OHe⁸⁺ at a bond length of 0.5: a lower bound from the local energy of a Jastrow function, built term by term from a shortlist

Two electrons move around these fixed nuclei, with positions (x, y, z) in bohr:
  1: charge 8 at (0, 0, −0.008)
  2: charge 2 at (0, 0, 0.492)
E is the ground-state energy. In atomic units, without the constant repulsion between the nuclei, H = −∇²/2 + V, where ∇ acts on the coordinates of both electrons, u is the distance between them, and V is 1/u plus the sum over electrons and nuclei of −(charge)/(distance). Write Δ for ∇².
A variational calculation with many Gaussians gives −67.237, a little above E (computed). The task is to prove a lower bound without a basis set.

Terms that are alike share a coefficient, and are written as sums:
  Σ is over all the nuclei
  Σ_A is over nucleus 1
  Σ_B is over nucleus 2
  Σ_K is over the pair (1, 2), 0.50 apart
Inside a sum, a is an electron's distance from the first nucleus and b from the second. So |∇a| = 1 and Δa = 2/a, and c = ∇a·∇b is the cosine of the angle between the directions to the two nuclei. Also r² = x² + y² + z². A term for one electron stands for its sum over both.
Terms for both electrons depend on u and, inside a sum, on the electrons' distances a₁ and a₂ from the nucleus, on Hylleraas's coordinates s = a₁ + a₂ and t = a₁ − a₂, and on the scalar product h of their positions measured from it. In those terms p = a₁a₂, and c is instead h/p, the cosine of the angle between the electrons. Then
  |∇s|² = 2, |∇t|² = 2, |∇u|² = 2, |∇h|² = (s² + t²)/2, ∇s·∇t = 0, ∇s·∇u = s(1 − c)/u, ∇s·∇h = sc, ∇t·∇u = t(1 + c)/u, ∇t·∇h = −tc, ∇u·∇h = −u, Δs = 2s/p, Δt = −2t/p, Δu = 4/u, Δh = 0.

The local energy of φ = exp(−S) is
  W = Hφ/φ = V + ΔS/2 − |∇S|²/2.
For any state ψ, integration by parts gives ⟨ψ|H − W|ψ⟩ = ∫|∇ψ − ψ∇φ/φ|²/2 ≥ 0, so E ≥ inf W (Barta's inequality). Here S must be finite inside the region. It may have cusps, but no kink across a surface, which would add a delta function to W. W is concave in the coefficients of S, so optimizing them is a convex problem with one constraint for each configuration, and only a few constraints are active. Adding a multiple of f to S changes W at the rate Δf/2 − ∇S·∇f. It can raise the best bound by at most its coefficient times the sum of these rates, weighted by the active constraints' Lagrange multipliers. Limits are for ε → 0⁺. Where W diverges, the constraint is that its leading coefficient is not negative, and the rates are those of that coefficient. The rates use the printed coefficients. Multipliers and optimized values are only computed. The multipliers add up to 1, apart from those where W diverges, and negligible ones are left out. “Proved” means that W ≥ the bound was verified for all configurations by interval arithmetic on boxes, with 1/r as a coordinate far away, and with each pole bounded through its coefficient. In six dimensions that is costly, so only the last S is proved. To keep it affordable, the optimization holds the coefficient of each pole at a nucleus above 0.096, and that of 1/u above 0.15. The proved bound is rounded down, and the gaps and the final percentage come from the printed energies.

Start with S = α Σ_A(a) + β Σ_B(a), a product of orbitals on all the nuclei. W's poles at the nuclei must not be negative, so α ≥ 8 and β ≥ 2. But far away all the ∇a are parallel, so |∇S|² tends to at least 200, and the best bound is only −100. S needs each cusp only near its own nucleus.

The first new term comes from a scan of logarithms and reciprocals of sums over the nuclei, with constants sized from the charges and the variational calculation. Every candidate in turn is added, with all the coefficients roughly optimized, and one is picked by how much of the gap to the computed E it closes, with a penalty for its length. The other candidates shown are sampled afterwards, favouring those that gain, but leaving out any that beat it or nearly tie.

Round 1. About 70 candidates are tried for a term γf, including these:
  f = ln(0.5 Σ_A(exp(−10a)) + Σ_B(exp(−10a))).
  f = ln(Σ(exp(−15a))), for which, with m for the sum, ∇m = Σ((−15 exp(−15a))∇a), Δm = Σ((225 − 30/a) exp(−15a)) and Δf = Δm/m − |∇m|²/m².
  f = ln(5 Σ_A(exp(−4a)) + Σ_B(exp(−4a))).
With all the coefficients optimized again:
  f | best γ | bound
  ln(0.5 Σ_A(exp(−10a)) + Σ_B(exp(−10a))) | −0.19 | −73
  ln(Σ(exp(−15a))) | −0.11 | −75
  ln(5 Σ_A(exp(−4a)) + Σ_B(exp(−4a))) | −1.2 | −71
Keep ln(5 Σ_A(exp(−4a)) + Σ_B(exp(−4a))), so that S = α Σ_A(a) + β Σ_B(a) + γ ln(5 Σ_A(exp(−4a)) + Σ_B(exp(−4a))).
Refined further, the optimum has γ ≈ −1.24, β ≈ −0.0688 and α ≈ 3.25, and before rounding gives inf W ≈ −71.1 (computed), which leaves a gap of 3.9 to the computed E.
At the optimum, the active constraints are:
  (1) electron 1 at (−0.25, 0, 0.09), 0.27 from nucleus 1; electron 2 at (0.27, 0, 0.08), 0.28 from nucleus 1; u ≈ 0.52: multiplier 1
  (2) electron 1 at (ε, 0, −0.008), on nucleus 1; electron 2 at (1.9, 0, −0.3), 1.9 from nucleus 1; u ≈ 1.9: εW → α − 3.89γ − 8 (to three digits), multiplier 8.5

Later terms often gain nothing until others are there, so a larger search, which is not shown, first makes a shortlist. From about 240 simple terms, sized in the same way, it adds many to S, picking each to reduce the mean square of W's shortfall below a goal near the computed E. It then drops the least useful of them until nine are left, and repeats the adding and dropping twice more.
The later rounds go back to the S of round 1, and only decide in what order to add these terms, and when to stop. Each optimizes roughly with every unused one, then fully with the three that look best, and keeps the best of those. Their pairs are tried too, and the best pair is kept instead if it does clearly better and none of the three gains much alone. Only then are the pairs shown, without near-ties. A few other terms are drawn at random for comparison. They are never kept, and are left out if they nearly tie with the best of the three, or beat it.

Round 2. The shortlist has nine candidates for a term δf, and these look best:
  f = Σ_K(1/(0.05 + ab)), Δf = Σ_K(−2a/(b(0.05 + ab)²) − 2b/(a(0.05 + ab)²) − 2c/(0.05 + ab)² + 2a²/(0.05 + ab)³ + 2b²/(0.05 + ab)³ + 4abc/(0.05 + ab)³).
  f = u/(0.5 + u), Δf = 4/(u(0.5 + u)) − 8/(0.5 + u)² + 4u/(0.5 + u)³.
  f = Σ_K(1/(0.005 + ab)), Δf = Σ_K(−2a/(b(0.005 + ab)²) − 2b/(a(0.005 + ab)²) − 2c/(0.005 + ab)² + 2a²/(0.005 + ab)³ + 2b²/(0.005 + ab)³ + 4abc/(0.005 + ab)³).
Others, for comparison:
  f = Σ(u²/(1 + s + u)²), Δf = Σ(12/(1 + s + u)² − 8s(1 − c)/(1 + s + u)³ − 24u/(1 + s + u)³ − 4su²/(p(1 + s + u)³) + 12su(1 − c)/(1 + s + u)⁴ + 24u²/(1 + s + u)⁴).
  f = Σ_A(u³/(0.2 + s)³), Δf = Σ_A(24u/(0.2 + s)³ − 18su(1 − c)/(0.2 + s)⁴ − 6su³/(p(0.2 + s)⁴) + 24u³/(0.2 + s)⁵).
  f = Σ(u/(1 + s)), Δf = Σ(4/(u(1 + s)) − 2s(1 − c)/(u(1 + s)²) − 2su/(p(1 + s)²) + 4u/(1 + s)³).
With all the coefficients optimized again:
  f | rates at (1), (2) | weighted sum | best δ | bound
  Σ_K(1/(0.05 + ab)) | 230, −200 | −1500 | −0.00073 | −70.1
  u/(0.5 + u) | −6.3, 0 | −6.3 | −0.21 | −70.5
  Σ_K(1/(0.005 + ab)) | 470, −20000 | −170000 | −0.0000088 | −70.2
  Σ(u²/(1 + s + u)²) | −3.1, −0.065 | −3.7 | −0.14 | −70.7
  Σ_A(u³/(0.2 + s)³) | −10, −1.1 | −19 | −0.027 | −70.8
  Σ(u/(1 + s)) | −12, −0.23 | −14 | −0.037 | −70.7
Keep Σ_K(1/(0.05 + ab)), so that S = α Σ_A(a) + β Σ_B(a) + γ ln(5 Σ_A(exp(−4a)) + Σ_B(exp(−4a))) + δ Σ_K(1/(0.05 + ab)).
Refined further, the optimum has δ ≈ −0.000725, γ ≈ −0.904, β ≈ 0.01 and α ≈ 4.43, and before rounding gives inf W ≈ −70.12 (computed), which leaves a gap of 2.9.
At the optimum, the active constraints are:
  (1) electron 1 at (0.071, 0, 0.016), 0.075 from nucleus 1; electron 2 at (−0.467, 0, 0.154), 0.49 from nucleus 1; u ≈ 0.56: multiplier 0.92
  (2) electron 1 at (0.06, 0, 0.01), 0.063 from nucleus 1; electron 2 at (0, 0, 0.76), 0.27 from nucleus 2; u ≈ 0.75: multiplier 0.08
  (3) electron 1 at (ε, 0, −0.008), on nucleus 1; electron 2 at (0.34, 0, 0.13), 0.37 from nucleus 1; u ≈ 0.37: εW → α − 3.89γ − 200δ − 8 (to three digits), multiplier 0.21

Round 3. The shortlist has eight candidates for a term ηf, and these look best:
  f = Σ_A(u²/(0.3 + s + u)²), Δf = Σ_A(12/(0.3 + s + u)² − 8s(1 − c)/(0.3 + s + u)³ − 24u/(0.3 + s + u)³ − 4su²/(p(0.3 + s + u)³) + 12su(1 − c)/(0.3 + s + u)⁴ + 24u²/(0.3 + s + u)⁴).
  f = Σ_A(t²/(0.2 + u)), Δf = Σ_A(4/(0.2 + u) − 4t²/(p(0.2 + u)) − 4t²(2 + c)/(u(0.2 + u)²) + 4t²/(0.2 + u)³).
  f = u/(0.5 + u).
Others, for comparison:
  f = ln(0.5 Σ_A(exp(−10a)) + Σ_B(exp(−10a))).
  f = Σ_K(ln(0.005 + (a − b)²)), Δf = Σ_K(4(a − b)/(a(0.005 + (a − b)²)) − 4(a − b)/(b(0.005 + (a − b)²)) + 4(1 − c)/(0.005 + (a − b)²) + 8(a − b)²(c − 1)/(0.005 + (a − b)²)²).
  f = ln(0.5 Σ_A(exp(−6a)) + Σ_B(exp(−6a))).
With all the coefficients optimized again:
  f | rates at (1), (2), (3) | weighted sum | best η | bound
  Σ_A(u²/(0.3 + s + u)²) | −3.8, −1.1, −0.24 | −3.6 | −0.086 | −69.87
  Σ_A(t²/(0.2 + u)) | −5.9, −18, −1.3 | −7.1 | −0.10 | −69.87
  u/(0.5 + u) | −5.8, −1.7, 0 | −5.5 | −0.070 | −69.81
  ln(0.5 Σ_A(exp(−10a)) + Σ_B(exp(−10a))) | 6.5, −32, −9.9 | 1.3 | no gain (meaning under about 1% of what is left to gain)
  Σ_K(ln(0.005 + (a − b)²)) | 4.69, −43.5, −3.92 | 0.012 | no gain
  ln(0.5 Σ_A(exp(−6a)) + Σ_B(exp(−6a))) | 4.5, −13, −5.5 | 1.9 | no gain
Keep u/(0.5 + u), so that S = α Σ_A(a) + β Σ_B(a) + γ ln(5 Σ_A(exp(−4a)) + Σ_B(exp(−4a))) + δ Σ_K(1/(0.05 + ab)) + ηu/(0.5 + u).
Refined further, the optimum has η ≈ −0.0709, δ ≈ −0.00248, γ ≈ −0.962, β ≈ 0 and α ≈ 4.13, and before rounding gives inf W ≈ −69.81 (computed), which leaves a gap of 2.6.
At the optimum, the active constraints are:
  (1) electron 1 at (0.064, 0, 0.019), 0.069 from nucleus 1; electron 2 at (0.562, 0, 0.199), 0.60 from nucleus 1; u ≈ 0.53: multiplier 0.79
  (2) electron 1 at (0.08, 0, 0.01), 0.082 from nucleus 1; electron 2 at (−0.42, 0, 0.16), 0.45 from nucleus 1; u ≈ 0.52: multiplier 0.11
  (3) electron 1 at (0.056, 0, 0.035), 0.071 from nucleus 1; electron 2 at (0.004, 0, 0.79), 0.30 from nucleus 2; u ≈ 0.76: multiplier 0.1

Round 4. The shortlist has seven candidates for a term ζf, and these look best:
  f = ln(Σ(a)), for which, with m for the sum, ∇m = Σ((1)∇a), Δm = Σ(2/a) and Δf = Δm/m − |∇m|²/m².
  f = Σ_A(t²/(0.2 + u)).
  f = Σ_A(ln(0.2 + s)), Δf = Σ_A(2s/(p(0.2 + s)) − 2/(0.2 + s)²).
Others, for comparison:
  f = ln(0.1 Σ_A(exp(−15a)) + Σ_B(exp(−15a))).
  f = ln(10 Σ_A(exp(−10a)) + Σ_B(exp(−10a))).
  f = Σ_A(t²u/(1 + s)³), Δf = Σ_A(4t²(2 + c)/(u(1 + s)³) + 4u/(1 + s)³ − 4t²u/(p(1 + s)³) + 6st²(c − 1)/(u(1 + s)⁴) − 6st²u/(p(1 + s)⁴) + 24t²u/(1 + s)⁵).
With all the coefficients optimized again:
  f | rates at (1), (2), (3) | weighted sum | best ζ | bound
  ln(Σ(a)) | 7.3, −0.83, 9.4 | 6.6 | 0.060 | −69.58
  Σ_A(t²/(0.2 + u)) | −20, −3.8, −18 | −18 | −0.17 | −68.27
  Σ_A(ln(0.2 + s)) | −0.98, −3.6, −1.3 | −1.3 | −0.13 | −69.65
  ln(0.1 Σ_A(exp(−15a)) + Σ_B(exp(−15a))) | −16, 11, −15 | −13 | no gain
  ln(10 Σ_A(exp(−10a)) + Σ_B(exp(−10a))) | −2.2, 14, −15 | −1.7 | no gain
  Σ_A(t²u/(1 + s)³) | −0.46, −1.1, −1.5 | −0.63 | −0.81 | −69.53
Keep Σ_A(t²/(0.2 + u)), so that S = α Σ_A(a) + β Σ_B(a) + γ ln(5 Σ_A(exp(−4a)) + Σ_B(exp(−4a))) + δ Σ_K(1/(0.05 + ab)) + ηu/(0.5 + u) + ζ Σ_A(t²/(0.2 + u)).
Refined further, the optimum has ζ ≈ −0.17, η ≈ −0.209, δ ≈ −0.00152, γ ≈ −0.901, β ≈ 0.0294 and α ≈ 4.28, and before rounding gives inf W ≈ −68.27 (computed), which leaves a gap of 1.0.
At the optimum, the active constraints are:
  (1) electron 1 at (0.11, 0, −0.01), 0.11 from nucleus 1; electron 2 at (−0.29, 0, 0.15), 0.33 from nucleus 1; u ≈ 0.43: multiplier 0.75
  (2) electron 1 at (0.044, 0, 0), 0.045 from nucleus 1; electron 2 at (0.111, 0, 0.031), 0.12 from nucleus 1; u ≈ 0.074: multiplier 0.15
  (3) electron 1 at (0, 0, −0.11), 0.10 from nucleus 1; electron 2 at (0, 0, 0.72), 0.23 from nucleus 2; u ≈ 0.83: multiplier 0.06
  (4) electron 1 at (0.2, 0, 0.07), 0.21 from nucleus 1; electron 2 at (−0.9/ε, 0, −0.3/ε), far away: multiplier 0.04
  (5) electron 1 at (ε², 0, −0.008), on nucleus 1; electron 2 at (0.9ε, 0, −0.008 − 0.4ε), on nucleus 1; u → 0: ε²W → α − 3.89γ − 200δ − 8 (to three digits), multiplier 0.71

Round 5. The shortlist has six candidates for a term κf, and these look best:
  f = Σ(h/(1 + s)), Δf = Σ(−2hs/(p(1 + s)²) − 2sc/(1 + s)² + 4h/(1 + s)³).
  f = Σ_A(ln(0.2 + s)).
  f = Σ_A(u²/(0.3 + s + u)²).
Others, for comparison:
  f = ln(0.5 Σ_A(exp(−8a)) + Σ_B(exp(−8a))).
  f = z²/(0.05 + r²), Δf = 2/(0.05 + r²) − 14z²/(0.05 + r²)² + 8r²z²/(0.05 + r²)³.
With all the coefficients optimized again:
  f | rates at (1), (2), (3), (4), (5) | weighted sum | best κ | bound
  Σ(h/(1 + s)) | 4.4, −1.5, 7.2, 16, 0 | 4.1 | 0.056 | −68.10
  Σ_A(ln(0.2 + s)) | −7.3, 34, −5.6, 0, 5.0 | 2.8 | 0.074 | −68.14
  Σ_A(u²/(0.3 + s + u)²) | −3.7, 15, −2.6, 0, 0 | −0.68 | −0.066 | −68.25
  ln(0.5 Σ_A(exp(−8a)) + Σ_B(exp(−8a))) | 25.4, −108, 16.6, 92.1, −7.72 | 2.0 | no gain
  z²/(0.05 + r²) | 17, 32, −32, 5.7, 0 | 16 | 0.0037 | −68.23
Keep Σ(h/(1 + s)), so that S = α Σ_A(a) + β Σ_B(a) + γ ln(5 Σ_A(exp(−4a)) + Σ_B(exp(−4a))) + δ Σ_K(1/(0.05 + ab)) + ηu/(0.5 + u) + ζ Σ_A(t²/(0.2 + u)) + κ Σ(h/(1 + s)).
Refined further, the optimum has κ ≈ 0.0577, ζ ≈ −0.181, η ≈ −0.21, δ ≈ −0.00139, γ ≈ −0.88, β ≈ 0.0299 and α ≈ 4.39, and before rounding gives inf W ≈ −68.1 (computed), which leaves a gap of 0.86.

Round 6. The shortlist has five candidates for a term νf, and these look best:
  f = Σ_K(1/(0.005 + ab)).
  f = ln(Σ(a)).
  f = Σ_A(ln(0.2 + s)).
Others, for comparison:
  f = Σ_B(t²/(0.2 + u)²), Δf = Σ_B(4/(0.2 + u)² − 4t²/(p(0.2 + u)²) − 8t²(2 + c)/(u(0.2 + u)³) + 12t²/(0.2 + u)⁴).
  f = ln(2 Σ_A(exp(−8a)) + Σ_B(exp(−8a))).
  f = Σ_B(ln(0.3 + s + u)), Δf = Σ_B(4/(u(0.3 + s + u)) + 2s/(p(0.3 + s + u)) − 4/(0.3 + s + u)² − 2s(1 − c)/(u(0.3 + s + u)²)).
  f = u/(0.2 + u), Δf = 4/(u(0.2 + u)) − 8/(0.2 + u)² + 4u/(0.2 + u)³.
With all the coefficients optimized again:
  f | best ν | bound
  Σ_K(1/(0.005 + ab)) | −0.0000065 | −68.00
  ln(Σ(a)) | −0.033 | −67.98
  Σ_A(ln(0.2 + s)) | 0.075 | −67.99
  Σ_B(t²/(0.2 + u)²) | no gain
  ln(2 Σ_A(exp(−8a)) + Σ_B(exp(−8a))) | 0.077 | −68.05
  Σ_B(ln(0.3 + s + u)) | no gain
  u/(0.2 + u) | no gain
Keep ln(Σ(a)), so that S = α Σ_A(a) + β Σ_B(a) + γ ln(5 Σ_A(exp(−4a)) + Σ_B(exp(−4a))) + δ Σ_K(1/(0.05 + ab)) + ηu/(0.5 + u) + ζ Σ_A(t²/(0.2 + u)) + κ Σ(h/(1 + s)) + ν ln(Σ(a)).
Refined further, the optimum has ν ≈ −0.0331, κ ≈ 0.088, ζ ≈ −0.186, η ≈ −0.202, δ ≈ −0.00153, γ ≈ −0.878, β ≈ 0.0805 and α ≈ 4.44, and before rounding gives inf W ≈ −67.98 (computed), which leaves a gap of 0.74.
At the optimum, the active constraints are:
  (1) electron 1 at (0.065, 0, −0.079), 0.096 from nucleus 1; electron 2 at (0.228, 0, 0.129), 0.27 from nucleus 1; u ≈ 0.26: multiplier 0.36
  (2) electron 1 at (−0.01, 0.13, 0.03), 0.14 from nucleus 1; electron 2 at (0.47, 0, 0.13), 0.49 from nucleus 1; u ≈ 0.51: multiplier 0.35
  (3) electron 1 at (0.059, 0, −0.052), 0.074 from nucleus 1; electron 2 at (0.036, 0.001, 0.063), 0.080 from nucleus 1; u ≈ 0.12: multiplier 0.15
  (4) electron 1 at (0.16, 0, 0), 0.16 from nucleus 1; electron 2 at (0, 0, 0.76), 0.27 from nucleus 2; u ≈ 0.78: multiplier 0.08
  (5) electron 1 at (0, 0, 0.04), 0.048 from nucleus 1; electron 2 at (0, 0, 0.12), 0.13 from nucleus 1; u ≈ 0.080: multiplier 0.06
  (6) electron 1 at (ε², 0, −0.008), on nucleus 1; electron 2 at (0.9ε, 0, −0.008 − 0.4ε), on nucleus 1; u → 0: ε²W → α − 3.89γ − 200δ + 2ν − 8 (to three digits), multiplier 0.89

Round 7. The shortlist has four candidates for a term τf, and those that look best include these:
  f = Σ_A(ln(0.2 + s)).
  f = Σ_K(1/(0.005 + ab)).
Others, for comparison:
  f = ln(Σ(1/(0.3 + a)⁴)), for which, with m for the sum, ∇m = Σ((−4/(0.3 + a)⁵)∇a), Δm = Σ(20/(0.3 + a)⁶ − 8/(a(0.3 + a)⁵)) and Δf = Δm/m − |∇m|²/m².
  f = ln(30 Σ_A(exp(−10a)) + Σ_B(exp(−10a))).
One more from the shortlist is left out, because its weighted sum of rates is unreliable.
With all the coefficients optimized again:
  f | rates at (1), (2), (3), (4), (5), (6) | weighted sum | best τ | bound
  Σ_A(ln(0.2 + s)) | −5.5, −8.8, 23, −8.1, 29, 5.0 | 3.9 | 0.086 | −67.79
  Σ_K(1/(0.005 + ab)) | 1700, 810, 3000, 790, 1400, −20000 | −16000 | −0.0000046 | −67.93
  ln(Σ(1/(0.3 + a)⁴)) | 21.4, 46.1, −76.8, 60.9, −111, −13.1 | −1.1 | no gain
  ln(30 Σ_A(exp(−10a)) + Σ_B(exp(−10a))) | 13, 61, −110, 63, −130, −10 | −2.1 | −0.022 | −67.96
Keep Σ_A(ln(0.2 + s)), so that S = α Σ_A(a) + β Σ_B(a) + γ ln(5 Σ_A(exp(−4a)) + Σ_B(exp(−4a))) + δ Σ_K(1/(0.05 + ab)) + ηu/(0.5 + u) + ζ Σ_A(t²/(0.2 + u)) + κ Σ(h/(1 + s)) + ν ln(Σ(a)) + τ Σ_A(ln(0.2 + s)).
Refined further, the optimum has τ ≈ 0.0847, ν ≈ −0.0507, κ ≈ 0.0723, ζ ≈ −0.212, η ≈ −0.21, δ ≈ −0.0000266, γ ≈ −0.861, β ≈ 0.137 and α ≈ 4.41, and before rounding gives inf W ≈ −67.79 (computed), which leaves a gap of 0.55.
At the optimum, the active constraints are:
  (1) electron 1 at (0.02, 0, −0.12), 0.11 from nucleus 1; electron 2 at (0.25, 0, 0.1), 0.27 from nucleus 1; u ≈ 0.32: multiplier 0.74
  (2) electron 1 at (0, 0, 0.044), 0.052 from nucleus 1; electron 2 at (0, 0, 0.134), 0.14 from nucleus 1; u ≈ 0.090: multiplier 0.16
  (3) electron 1 at (−0.03, 0, 0.1), 0.11 from nucleus 1; electron 2 at (0.27, 0, 0.03), 0.27 from nucleus 1; u ≈ 0.31: multiplier 0.1
  (4) electron 1 at (ε, 0, −0.008), on nucleus 1; electron 2 at (0.01, 0, 0.05), 0.059 from nucleus 1; u ≈ 0.059: εW → α − 3.89γ − 200δ − 0.455ζ + 2ν + 3.86τ − 8 (to three digits), multiplier 0.92
  (5) electron 1 at (ε, 0, 0.492), on nucleus 2; electron 2 at (0.17, 0, 0.01), 0.17 from nucleus 1; u ≈ 0.51: εW → β − 2.39γ − 200δ + 2ν − 2 (to three digits), multiplier 0.16

Round 8. The shortlist has three candidates for a term ξf:
  f = ln(1.5 Σ_A(exp(−6a)) + Σ_B(exp(−6a))).
  f = Σ_A(u²/(0.3 + s + u)²).
  f = Σ_K(1/(0.005 + ab)).
Another, for comparison:
  f = ln(0.03 Σ_A(exp(−8a)) + Σ_B(exp(−8a))).
The rates are left out, because not all their weighted sums are reliable.
With all the coefficients optimized again:
  f | best ξ | bound
  ln(1.5 Σ_A(exp(−6a)) + Σ_B(exp(−6a))) | 0.15 | −67.68
  Σ_A(u²/(0.3 + s + u)²) | no gain
  Σ_K(1/(0.005 + ab)) | −0.0000073 | −67.71
  ln(0.03 Σ_A(exp(−8a)) + Σ_B(exp(−8a))) | −0.0031 | −67.77
Keep ln(1.5 Σ_A(exp(−6a)) + Σ_B(exp(−6a))), so that S = α Σ_A(a) + β Σ_B(a) + γ ln(5 Σ_A(exp(−4a)) + Σ_B(exp(−4a))) + δ Σ_K(1/(0.05 + ab)) + ηu/(0.5 + u) + ζ Σ_A(t²/(0.2 + u)) + κ Σ(h/(1 + s)) + ν ln(Σ(a)) + τ Σ_A(ln(0.2 + s)) + ξ ln(1.5 Σ_A(exp(−6a)) + Σ_B(exp(−6a))).
Refined further, the optimum has ξ ≈ 0.147, τ ≈ 0.0864, ν ≈ −0.0511, κ ≈ 0.0822, ζ ≈ −0.216, η ≈ −0.209, δ ≈ 0, γ ≈ −1.32, β ≈ 0.111 and α ≈ 3.47, and before rounding gives inf W ≈ −67.68 (computed), which leaves a gap of 0.44.
At the optimum, the active constraints are:
  (1) electron 1 at (0.057, 0, −0.12), 0.13 from nucleus 1; electron 2 at (0.336, 0, 0.248), 0.42 from nuclei 1 and 2; u ≈ 0.46: multiplier 0.48
  (2) electron 1 at (0.07, 0, −0.09), 0.11 from nucleus 1; electron 2 at (0.15, 0, 0.09), 0.18 from nucleus 1; u ≈ 0.20: multiplier 0.24
  (3) electron 1 at (0.03, 0, 0.09), 0.10 from nucleus 1; electron 2 at (0.15, 0, −0.04), 0.15 from nucleus 1; u ≈ 0.18: multiplier 0.18
  (4) electron 1 at (0, 0, 0.042), 0.050 from nucleus 1; electron 2 at (0, 0, 0.129), 0.14 from nucleus 1; u ≈ 0.087: multiplier 0.1
  (5) electron 1 at (ε, 0, −0.008), on nucleus 1; electron 2 at (0.02, 0, 0.06), 0.071 from nucleus 1; u ≈ 0.071: εW → α − 3.89γ − 200δ − 0.523ζ + 2ν + 3.69τ − 5.81ξ − 8 (to three digits), multiplier 0.91
  (6) electron 1 at (ε, 0, −0.008), on nucleus 1; electron 2 at (0.9/ε, 0, −0.5/ε), far away: εW → α − 3.89γ − 200δ − 2ζ + 2ν − 5.81ξ − 8 (to three digits), multiplier 0.23

Round 9. The shortlist has two candidates for a term θf:
  f = Σ_K(1/(0.005 + ab)).
  f = Σ_A(u²/(0.3 + s + u)²).
Others, for comparison:
  f = Σ_A(u³/(1 + s)³), Δf = Σ_A(24u/(1 + s)³ − 18su(1 − c)/(1 + s)⁴ − 6su³/(p(1 + s)⁴) + 24u³/(1 + s)⁵).
  f = Σ_K(1/(a² + b²)), Δf = Σ_K(−12/(a² + b²)² + 8a²/(a² + b²)³ + 8b²/(a² + b²)³ + 16abc/(a² + b²)³).
  f = Σ_A(h/(0.3 + s)), Δf = Σ_A(−2hs/(p(0.3 + s)²) − 2sc/(0.3 + s)² + 4h/(0.3 + s)³).
With all the coefficients optimized again:
  f | rates at (1), (2), (3), (4), (5), (6) | weighted sum | best θ | bound
  Σ_K(1/(0.005 + ab)) | 1100, 1600, 1100, 1400, −20000, −20000 | −22000 | −0.0000077 | −67.59
  Σ_A(u²/(0.3 + s + u)²) | −1.3, 0.40, 0.48, 13, −0.12, 0 | 0.75 | 0.014 | −67.68
  Σ_A(u³/(1 + s)³) | −0.37, 0.47, 0.47, 0.63, −0.00081, 0 | 0.082 | no gain
  Σ_K(1/(a² + b²)) | 130, 46, −210, −570, 0, 0 | −21 | −0.00096 | −67.67
  Σ_A(h/(0.3 + s)) | 0.85, −0.67, −0.44, −4.0, 0, 0 | −0.23 | −0.045 | −67.68
Keep Σ_K(1/(0.005 + ab)), so that S = α Σ_A(a) + β Σ_B(a) + γ ln(5 Σ_A(exp(−4a)) + Σ_B(exp(−4a))) + δ Σ_K(1/(0.05 + ab)) + ηu/(0.5 + u) + ζ Σ_A(t²/(0.2 + u)) + κ Σ(h/(1 + s)) + ν ln(Σ(a)) + τ Σ_A(ln(0.2 + s)) + ξ ln(1.5 Σ_A(exp(−6a)) + Σ_B(exp(−6a))) + θ Σ_K(1/(0.005 + ab)).
Refined further, the optimum has θ ≈ −0.00000772, ξ ≈ 0.153, τ ≈ 0.107, ν ≈ −0.0479, κ ≈ 0.0789, ζ ≈ −0.224, η ≈ −0.211, δ ≈ 0.00077, γ ≈ −1.34, β ≈ 0.112 and α ≈ 3.43, and before rounding gives inf W ≈ −67.59 (computed), which leaves a gap of 0.35.
The search went on, but no later round gained much, so the rest of the shortlist is left unused.

With the coefficients rounded one at a time, optimizing the rest again, and with room left for the interval arithmetic,
  S = 3.471 Σ_A(a) + 0.119 Σ_B(a) − 1.32 ln(5 Σ_A(exp(−4a)) + Σ_B(exp(−4a))) + 0.0008 Σ_K(1/(0.05 + ab)) − 0.212u/(0.5 + u) − 0.23 Σ_A(t²/(0.2 + u)) + 0.08 Σ(h/(1 + s)) − 0.05 ln(Σ(a)) + 0.11 Σ_A(ln(0.2 + s)) + 0.15 ln(1.5 Σ_A(exp(−6a)) + Σ_B(exp(−6a))) − 0.000008 Σ_K(1/(0.005 + ab))
is proved to give E ≥ −67.63. Without the electrons' repulsion the energy would be −72.07 (computed), so the bound recovers about 92% of what the repulsion adds.